Bazley's matrices for the lowest ³Gᵉ state of Si¹²⁺

In the continuum, with a fixed nucleus, in units of 1/14 bohr and 196 hartree,
H = p₁²/2 + p₂²/2 − 1/r₁ − 1/r₂ + 1/(14r₁₂).
Bound E, the bottom of the spectrum with L = 4, S = 1 and even parity.

Final and intermediate bounds are rounded outwards (lower ones down, upper ones up), with their coefficients rounded in the safe direction. Gaps come from the printed bounds.

1. No repulsion. The lowest ³Gᵉ levels Eₖ are −13/25 (1s5g), −37/72 (1s6g), −25/49 (1s7g) and −65/128 (1s8g), with the continuum at −1/2, so E ≥ −0.52. The radial functions, before normalizing, are
1s: e^(−r); 5g: r⁴e^(−r/5); 6g: (30r⁴ − r⁵)e^(−r/6); 7g: (2695r⁴ − 154r⁵ + 2r⁶)e^(−r/7).

2. The matrix B of r₁₂. With x < y the two radii, r₁₂'s Legendre series contains (x²/(3y) + y)P₀ and (x⁶/(11y⁵) − x⁴/(7y³))P₄. Call their direct and exchange radial integrals Dₖ and Xₖ. For example, the 1s cloud, spherically averaged, lies at a mean distance r + 1/r − (1/r + 1/2)e^(−2r) from a point at radius r.
B₁₁ = D₀ − X₄/9 ≈ 27.54000003, with D₀ ≈ 27.54000000, X₄ ≈ −0.00000030
B₁₂ = D₀ − X₄/9 ≈ −7.512493897, with D₀ ≈ −7.512493931, X₄ ≈ −0.000000305
B₂₂ = D₀ − X₄/9 ≈ 44.02777781, with D₀ ≈ 44.02777778, X₄ ≈ −0.00000031
B₁₃ = D₀ − X₄/9 ≈ −2.604423842, with D₀ ≈ −2.604423873, X₄ ≈ −0.000000279
B₂₃ = D₀ − X₄/9 ≈ −12.21842090, with D₀ ≈ −12.21842093, X₄ ≈ −0.00000029
B₃₃ = D₀ − X₄/9 ≈ 63.52040819, with D₀ ≈ 63.52040816, X₄ ≈ −0.00000026

3. Projecting the repulsion. On any span of these states, 1/(14r₁₂) ≥ B⁻¹/14 by Cauchy–Schwarz, while states outside it keep at least the next bare level. With 1s5g alone, B₁₁ ≤ 27.541 gives E ≥ min(−13/25 + 1/(14·27.541), −37/72) ≥ −0.517407.
For more states, let M = 14B + diag(1/(Eₖ − e)). By Sylvester's law of inertia, the projected operator has as many levels below e as there are Eₖ < e, less the number of M's negative pivots. Each M below comes from the rounded B, and its pivots have the same signs with the exact B.
With 1s6g added, at e = −0.517323, above one bare level, M ≈ [12.00751630, −105.174914558; −105.174914558, 907.58505849] has pivots 12.0, −13.7. So E ≥ −0.517323.
With 1s7g added, at e = −0.517300, above one bare level, M ≈ [15.18963005, −105.174914558, −36.461933788; −105.174914558, 909.54849846, −171.05789260; −36.461933788, −171.05789260, 1030.21180037] has pivots 15.2, 181, −46.7. So E ≥ −0.517300.
Likewise, at e = −0.512070, above two bare levels, M ≈ [259.45659563, −105.174914558, −36.461933788; −105.174914558, 66.60269508, −171.05789260; −36.461933788, −171.05789260, 1425.21484077] has pivots 259, 24.0, −20.8, so the second ³Gᵉ level is at least −0.512070.

4. A trial state. Couple the orbitals e^(−16r) (s) and r⁴e^(−3r) (g), which have ⟨p²⟩ = 256 and 9, and ⟨1/r⟩ = 16 and 0.6.
The first has the potential 1/r − (1/r + 16)e^(−32r), which over the second's radial density (17496r¹⁰/175)e^(−6r) gives F⁰ ≈ 0.6 − 0.0000000058 − 0.000000024 ≈ 0.600000. Slater's other integral is G⁴ ≈ 0.00000090, and 1/r₁₂ gives F⁰ − G⁴/9 ≈ 0.600000.
Multiplying the exponents by t gives ⟨H⟩ ≤ 132.5t² − 16.55714t, whose minimum at t ≈ 0.06248 proves E ≤ −0.517243.

Result: −0.5173 ≤ E ≤ −0.517243. Relative to the trial energy's rise above step 1, 0.002757, the gaps are 5.9% (one state), 2.9% (two states) and 2.1% (three states). Removing the outer particle within this sector takes between 3.379 and 3.391 hartrees.

Second case. Bazley's matrices for the lowest ³Gᵉ state of Ar¹⁶⁺. With a fixed nucleus, in units of 1/18 bohr and 324 hartree,
H = p₁²/2 + p₂²/2 − 1/r₁ − 1/r₂ + 1/(18r₁₂).

1. No repulsion. As in the last case.

2. The matrix B of r₁₂. As in the last case.

3. Projecting the repulsion. On any span of these states, 1/(18r₁₂) ≥ B⁻¹/18 by Cauchy–Schwarz, while states outside it keep at least the next bare level. With 1s5g alone, B₁₁ ≤ 27.541 gives E ≥ min(−13/25 + 1/(18·27.541), −37/72) ≥ −0.517983.
For more states, let M = 18B + diag(1/(Eₖ − e)).
With 1s6g added, at e = −0.517909, above one bare level, M ≈ [17.47992402, −135.224890146; −135.224890146, 1041.24934416] has pivots 17.5, −4.85. So E ≥ −0.517909.
With 1s7g added, at e = −0.517889, above one bare level, M ≈ [22.01085795, −135.224890146, −46.879629156; −135.224890146, 1042.49305633, −219.93157620; −46.879629156, −219.93157620, 1273.49234709] has pivots 22.0, 212, −44.9. So E ≥ −0.517889.
Likewise, at e = −0.512474, above two bare levels, M ≈ [362.84729259, −135.224890146, −46.879629156; −135.224890146, 85.73072148, −219.93157620; −46.879629156, −219.93157620, 1583.91182443] has pivots 363, 35.3, −17.1, so the second ³Gᵉ level is at least −0.512474.

4. A trial state. Couple the orbitals e^(−16r) (s) and r⁴e^(−3r) (g), which have ⟨p²⟩ = 256 and 9, and ⟨1/r⟩ = 16 and 0.6.
The first has the potential 1/r − (1/r + 16)e^(−32r), which over the second's radial density (17496r¹⁰/175)e^(−6r) gives F⁰ ≈ 0.6 − 0.0000000058 − 0.000000024 ≈ 0.600000. Slater's other integral is G⁴ ≈ 0.00000090, and 1/r₁₂ gives F⁰ − G⁴/9 ≈ 0.600000.
Multiplying the exponents by t gives ⟨H⟩ ≤ 132.5t² − 16.56666t, whose minimum at t ≈ 0.06252 proves E ≤ −0.517838.

Result: −0.517889 ≤ E ≤ −0.517838. Relative to the trial energy's rise above step 1, 0.002162, the gaps are 6.7% (one state), 3.3% (two states) and 2.4% (three states). Removing the outer particle within this sector takes between 5.779 and 5.797 hartrees.

Third case. Bazley's matrices for the lowest ³Gᵉ state of Fe²⁴⁺. With a fixed nucleus, in units of 1/26 bohr and 676 hartree,
H = p₁²/2 + p₂²/2 − 1/r₁ − 1/r₂ + 1/(26r₁₂).

1. No repulsion. As in the last case.

2. The matrix B of r₁₂. As in the last case.

3. Projecting the repulsion. On any span of these states, 1/(26r₁₂) ≥ B⁻¹/26 by Cauchy–Schwarz, while states outside it keep at least the next bare level. With 1s5g alone, B₁₁ ≤ 27.541 gives E ≥ min(−13/25 + 1/(26·27.541), −37/72) ≥ −0.518604.
For more states, let M = 26B + diag(1/(Eₖ − e)).
With 1s6g added, at e = −0.518547, above one bare level, M ≈ [27.80875508, −195.324841322; −195.324841322, 1359.40151605] has pivots 27.8, −12.5. So E ≥ −0.518547.
With 1s7g added, at e = −0.518531, above one bare level, M ≈ [35.30480677, −195.324841322, −67.715019892; −195.324841322, 1360.14145282, −317.67894340; −67.715019892, −317.67894340, 1771.62305962] has pivots 35.3, 280, −73.1. So E ≥ −0.518531.
Likewise, at e = −0.512910, above two bare levels, M ≈ [574.99627723, −195.324841322, −67.715019892; −195.324841322, 123.15582124, −317.67894340; −67.715019892, −317.67894340, 2021.09091161] has pivots 575, 56.8, −30.1, so the second ³Gᵉ level is at least −0.512910.

4. A trial state. Couple the orbitals e^(−21r) (s) and r⁴e^(−4r) (g), which have ⟨p²⟩ = 441 and 16, and ⟨1/r⟩ = 21 and 0.8.
The first has the potential 1/r − (1/r + 21)e^(−42r), which over the second's radial density (33554432r¹⁰/14175)e^(−8r) gives F⁰ ≈ 0.8 − 0.0000000088 − 0.000000037 ≈ 0.800000. Slater's other integral is G⁴ ≈ 0.0000014, and 1/r₁₂ gives F⁰ − G⁴/9 ≈ 0.800000.
Multiplying the exponents by t gives ⟨H⟩ ≤ 228.5t² − 21.76923t, whose minimum at t ≈ 0.04764 proves E ≤ −0.518489.

Result: −0.518531 ≤ E ≤ −0.518489. Relative to the trial energy's rise above step 1, 0.001511, the gaps are 7.6% (one state), 3.8% (two states) and 2.8% (three states). Removing the outer particle within this sector takes between 12.498 and 12.527 hartrees.